Lehmann's bounds on two ¹Σg⁺ and four ³Σu⁺ levels of Li₂⁴⁺ at R = 2 bohr

Two electrons move in the continuum around fixed nuclei: Li(1) and Li(2) are a distance R apart, where R = 2. In atomic units Ĥ = h₁ + h₂ + 1/r₁₂, with h = −∇²/2 − 3/r_Li(1) − 3/r_Li(2). Energies omit the nuclear repulsion, 9/2 = 4.5. The point group is D∞h, of whose rotations about the z axis only multiples of 45° are used to sort the states. In each of the sectors ¹Σg⁺ (totally symmetric) and ³Σu⁺ (transforming like z), the levels are E₀ ≤ E₁ ≤ …, with each multiplet counted once. Enclose the lowest few together.

Energy bounds are rounded outwards (lower ones and ρ down, upper ones up), and certified gaps are rounded up. Heights above E₀ and their percentages come from the printed bounds.

The states of h below −0.92 are counted by the eigenvalues above 1 of its Birman–Schwinger kernel. Expanding that in 1300 Sturmians, with a bound on the rest, shows that eigenvalue number 28 is at most 0.967, so there are only 27: 5×σg + 4×σu + 3×πu + 2×πg + 2×δg + δu + φu. Gaussian orbitals |i⟩ approximate those, and 2×πu + 3×σg + 2×σu + πg + δg more allow for correlation. Bounds on their residuals prove h ≥ Σ eᵢ|i⟩⟨i| − 0.92(1 − P), where P projects on all 40. These are the main ones used below, with their radius about the centre of charge and their e:

orbital | √⟨r²⟩ | e
1σg | 1.10 | −6.109
1σu | 1.14 | −5.917
2σg | 1.27 | −2.813
3σg | 2.2 | −2.229
2σu | 2.4 | −2.047
3σu | 2.6 | −1.315

Without repulsion a configuration has its bare energy, the sum of its e. A state with an electron outside P is only known to lie above −6.109 − 0.92 = −7.029, a ceiling on every bound from these orbitals. Bazley's projection restores part of the repulsion: by Cauchy–Schwarz, 1/r₁₂ is at least the operator that is (Q r₁₂ Q)⁻¹ on a set Q of configurations and 0 elsewhere, so that replacement lowers every level.

Alone in Q, a configuration is lifted by 1/⟨r₁₂⟩, which is less than its true ⟨1/r₁₂⟩, while the others stay at their bare energies. The lowest few are:

sector | configuration | bare | ⟨r₁₂⟩ | bare + 1/⟨r₁₂⟩ | ⟨1/r₁₂⟩
¹Σg⁺ | (1σg)² | −6.109 − 6.109 = −12.218 | 1.364 | −11.48 | 1.17
¹Σg⁺ | (1σu)² | −5.917 − 5.917 = −11.834 | 1.401 | −11.12 | 1.23
¹Σg⁺ | 1σg 2σg | −6.109 − 2.813 = −8.922 | 1.504 | −8.26 | 0.949
¹Σg⁺ | 1σg 3σg | −6.109 − 2.229 = −8.338 | 2.285 | −7.90 | 0.597
¹Σg⁺ | 1σu 2σu | −5.917 − 2.047 = −7.964 | 2.432 | −7.55 | 0.593
³Σu⁺ | 1σg 1σu | −6.109 − 5.917 = −12.026 | 2.036 | −11.53 | 0.521
³Σu⁺ | 1σu 2σg | −5.917 − 2.813 = −8.730 | 1.650 | −8.12 | 0.733
³Σu⁺ | 1σg 2σu | −6.109 − 2.047 = −8.156 | 2.451 | −7.75 | 0.507
³Σu⁺ | 1σu 3σg | −5.917 − 2.229 = −8.146 | 2.329 | −7.72 | 0.530
³Σu⁺ | 1σg 3σu | −6.109 − 1.315 = −7.424 | 2.562 | −7.03 | 0.488

That projection supplies a ρ ≤ Eₙ. Take the lowest n Ritz functions ψ of K correlated Gaussians, with upper bounds λ and residuals r = (Ĥ − λ)ψ. If their matrix of (Ĥ − x)(Ĥ − ρ) has k negative eigenvalues, then at least k levels lie between x and ρ, so Eₙ₋ₖ > x. That is Lehmann's bound. Even with half its kinetic energy, h is certified to stay above −11.9. So with T the electrons' kinetic energy and any s > 0, Ĥ + c ≥ (T + s)/2 for c = 23.8 + s/2. Dividing the product by Ĥ + c gives a weighted bound, in which (ρ + c)μ takes the place of ‖r‖² when x is near λ, for a certified μ ≥ 2⟨r|(T + s)⁻¹|r⟩. For comparison, "one by one" estimates the gap from applying that to single functions from the top down, each taking as its ρ the better of the result for the level above and Bazley's bound on it.

¹Σg⁺ has 8·9/2 (σg⊗σg) + 6·7/2 (σu⊗σu) + 5·6/2 (πu⊗πu) + 3·4/2 (πg⊗πg) + 3·4/2 (δg⊗δg) + 1·2/2 (δu⊗δu) + 1·2/2 (φu⊗φu) = 86 configurations. With Q made from the lowest orbitals:

orbitals | size of Q | E₀ ≥ | E₁ ≥ | E₂ ≥
1 | 1 | −11.834 | −11.485 | −8.922
2 | 2 | −11.570 | −10.622 | −8.922
3 | 4 | −11.566 | −10.587 | −8.338
5 | 5 | −11.565 | −10.585 | −8.338
8 | 9 | −11.558 | −10.575 | −8.201
13 | 14 | −11.558 | −10.557 | −8.200
18 | 29 | −11.556 | −10.546 | −8.172
27 | 39 | −11.556 | −10.541 | −8.172
33 | 59 | −11.551 | −10.502 | −8.115
40 | 86 | −11.545 | −10.409 | −8.099

Take n = 2, ρ = −8.099, s = 5 and c = 26.3. In brackets is each Ritz value's gap to its weighted lower bound, with both rounded outwards:

K | λ₀ | λ₁ | seconds
8 | −11.521 (0.233) | −10.192 (1.192) | 0.4
16 | −11.534 (0.055) | −10.264 (0.176) | 0.8
32 | −11.5378 (0.0063) | −10.272 (0.019) | 1.9
64 | −11.53823 (0.00057) | −10.2732 (0.0012) | 5.5
128 | −11.538270 (0.000042) | −10.273298 (0.000083) | 17
256 | −11.5382725 (0.0000073) | −10.273301 (0.000015) | 63

At K = 256, the certified gaps compare with the estimates from the matrix's diagonal alone:

level | ‖r‖²/(ρ − λ) | unweighted gap | μ(ρ + c)/(ρ − λ) | weighted gap | one by one
E₀ | 0.382/3.4392725 ≈ 0.11 | 0.12 | 1.36×10⁻⁶·18.201/3.4392725 ≈ 7.2×10⁻⁶ | 0.0000073 | 1.7×10⁻⁵
E₁ | 0.349/2.174301 ≈ 0.16 | 0.17 | 1.68×10⁻⁶·18.201/2.174301 ≈ 1.4×10⁻⁵ | 0.000015 | 1.4×10⁻⁵

level | leading configurations (uncertified) | best enclosure | height above E₀
E₀ | (1σg)² 65%, (1σu)² 34% | [−11.5382798, −11.5382725] | —
E₁ | (1σu)² 63%, (1σg)² 33% | [−10.273316, −10.273301] | [1.2649565, 1.2649788] (±0.00088%)

³Σu⁺ has 8·6 (σg⊗σu) + 5·3 (πu⊗πg) + 3·1 (δg⊗δu) = 66 configurations. With Q made from the lowest orbitals:

orbitals | size of Q | E₀ ≥ | E₁ ≥ | E₂ ≥ | E₃ ≥ | E₄ ≥
2 | 1 | −11.535 | −8.730 | −8.156 | −8.146 | −7.424
3 | 2 | −11.527 | −8.156 | −8.146 | −8.109 | −7.424
8 | 4 | −11.523 | −8.156 | −8.108 | −7.711 | −7.424
13 | 8 | −11.521 | −8.104 | −7.811 | −7.579 | −7.424
18 | 18 | −11.519 | −8.086 | −7.806 | −7.571 | −7.214
27 | 28 | −11.519 | −8.085 | −7.803 | −7.563 | −7.037
33 | 42 | −11.515 | −8.055 | −7.798 | −7.556 | ceiling
40 | 66 | −11.511 | −8.046 | −7.792 | −7.534 | ceiling

Take n = 4, ρ = −7.029, s = 5 and c = 26.3. In brackets is each Ritz value's gap to its weighted lower bound, with both rounded outwards:

K | λ₀ | λ₁ | λ₂ | λ₃ | seconds
8 | −11.306 (5.595) | −7.695 (7.545) | −7.587 (6.917) | −7.345 (5.407) | 0.5
16 | −11.474 (0.350) | −7.920 (3.101) | −7.733 (2.262) | −7.476 (1.594) | 1.2
32 | −11.5031 (0.0448) | −8.022 (0.457) | −7.781 (0.312) | −7.515 (0.462) | 2.8
64 | −11.5067 (0.0049) | −8.032 (0.042) | −7.7874 (0.0355) | −7.522 (0.066) | 6.4
128 | −11.50717 (0.00038) | −8.0336 (0.0034) | −7.7879 (0.0042) | −7.5234 (0.0071) | 19
256 | −11.507203 (0.000034) | −8.03368 (0.00049) | −7.78802 (0.00049) | −7.5235 (0.0012) | 62

At K = 256, the certified gaps compare with the estimates from the matrix's diagonal alone:

level | ‖r‖²/(ρ − λ) | unweighted gap | μ(ρ + c)/(ρ − λ) | weighted gap | one by one
E₀ | 0.687/4.478203 ≈ 0.15 | 0.16 | 7.79×10⁻⁶·19.271/4.478203 ≈ 3.4×10⁻⁵ | 0.000034 | 4.1×10⁻⁵
E₁ | 0.607/1.00468 ≈ 0.60 | 1.1 | 2.51×10⁻⁵·19.271/1.00468 ≈ 0.00048 | 0.00049 | 0.0019
E₂ | 0.549/0.75902 ≈ 0.72 | 0.85 | 1.87×10⁻⁵·19.271/0.75902 ≈ 0.00047 | 0.00049 | 0.0013
E₃ | 0.742/0.4945 ≈ 1.5 | 0.97 | 2.76×10⁻⁵·19.271/0.4945 ≈ 0.0011 | 0.0012 | 0.0011

level | leading configurations (uncertified) | best enclosure | height above E₀
E₀ | 1σg 1σu over 99% | [−11.507237, −11.507203] | —
E₁ | 1σu 2σg 97% | [−8.03417, −8.03368] | [3.473033, 3.473557] (±0.0075%)
E₂ | 1σg 2σu 56%, 1σu 3σg 42% | [−7.78851, −7.78802] | [3.718693, 3.719217] (±0.0070%)
E₃ | 1σu 3σg 54%, 1σg 2σu 40% | [−7.5247, −7.5235] | [3.982503, 3.983737] (±0.015%)